Glauber dynamics of a lattice gas on the triangular lattice

Every site of the triangular lattice (each site has 6 neighbours) has a particle (●) or none (○). A configuration's weight has a factor 1/3 per bond with both ends occupied and 1/3 per particle. At rate 1 each site is redrawn given the rest. Bound the generator's least nonzero decay rate Δ, for all large periodic systems whose sides are multiples of 6 cells.

All bounds and ranges are rounded outwards (lower limits down, upper ones up). The percentage width comes from the printed bounds.

Dobrushin's bound. A one-site difference between two coupled copies heals at rate 1. It spreads to a neighbour no faster than its influence, the total variation by which it changes that neighbour's law. So Δ ≥ 1 − Σ influence. Throughout, outside neighbours are treated as independent, even if shared or adjacent, which only adds cases. A site's law, as one neighbour (the partner) changes, with one row for each value of its odds:
other neighbours | odds ●:○ without the partner | P(●) if the partner is ●, ○ | influence (decimals rounded up)
●●●●● | 1:729 | 1/2188, 1/730 | 0.00092
●●●●○ | 1:243 | 1/730, 1/244 | 243/89060
●●●○○ | 1:81 | 1/244, 1/82 | 81/10004
●●○○○ | 1:27 | 1/82, 1/28 | 27/1148
●○○○○ | 1:9 | 1/28, 1/10 | 9/140
○○○○○ | 1:3 | 1/10, 1/4 | 3/20
Here 1 − (6·0.15) gives Δ ≥ 1/10.

Pairs. Minus the generator is a sum H of projectors hₓ = 1 − (conditional average over site x), which commute unless adjacent, so H² ≥ H + Σ{h,h′} over bonds. Also {h,h′} ≥ −c(h + h′), with c the two sites' maximal correlation given the rest. The largest distinct values:
their odds without each other | joint weights | c²
1:3, 1:3 | [[1,9], [9,27]] | 54²/(10·36·10·36) = 9/400
So the largest c equals the largest influence, and this gains nothing on Dobrushin.

The coefficient of h may depend on the other sites, which h leaves alone. An exact check shows {h,h′} + ah + a′h′ ≥ 0 with these a, listed by the site's odds without its partner, for partner ●, ○:
1:729 → −0.143, 0.661; 1:243 → 0.006, 0.004; 1:81 → 0.171, 0.008; 1:27 → 0.223, 0.022; 1:9 → 0.303, 0.055; 1:3 → 0.415, 0.115
Over its bonds, a site's a add up to −6·0.143 = −0.858 amid ●●●●●●; 0.661 + 5·0.006 = 0.691 amid ●●●●●○; 2·0.004 + 4·0.171 = 0.692 amid ●●●●○○; 3·0.008 + 3·0.223 = 0.693 amid ●●●○○○; 4·0.022 + 2·0.303 = 0.694 amid ●●○○○○; 5·0.055 + 0.415 = 0.69 amid ●○○○○○; 6·0.115 = 0.69 amid ○○○○○○. The largest possible sum is 0.694, so Δ ≥ 0.306.

Clusters. A semidefinite program shares the products in H² among the bonds and the connected sets of k sites, so that each set's Σb{h,h′} + Σah is ≥ 0 for every boundary. Then Δ ≥ 1 − Σa, summed over the sets that contain a site.
k | shapes | boundary cases | Δ ≥ (each a constant) | Δ ≥ (each a depends on the neighbours) | unknowns in the latter | seconds
2 | 1 | 21 | 0.0999 | 0.311 | 12 | 0.06
3 | 2 | 161 | 0.550 | 0.602 | 57 | 0.5
4 | 4 | 1220 | 0.571 | 0.613 | 180 | 19
Without the positive products of non-neighbours, k = 4 gives 0.605.

Upper bound. Δ ≤ ⟨H²⟩/⟨H⟩ for any test function. Take Σεₓuₓ, with u = 1, 0 on ●, ○ and ε having phases in multiples of π/3 whose differences have mean cosine −1/2 (averaging over the pattern's symmetric images gives every such bond that mean). With dₓ = hₓuₓ, the ratio is 1 + 2Σ_bonds Re(ε*ε′)⟨dd′⟩/Σ_sites |ε|²⟨d²⟩. Each average lies between its extremes over all boundary conditions of a surrounding patch:
patch | ⟨d²⟩ | ⟨dd′⟩ | Δ ≤
10 sites (0.02 s) | 0.097 to 0.17 | 0.0095 to 0.0232 | 0.833
14 sites (0.04 s) | 0.098 to 0.149 | 0.0095 to 0.0196 | 0.809
20 sites (0.8 s) | 0.1 to 0.119 | 0.0096 to 0.0147 | 0.758
Per cell, the last is 1 + (−3·0.0096)/(0.119). So 0.613 ≤ Δ ≤ 0.758, a width of 19% of the upper bound.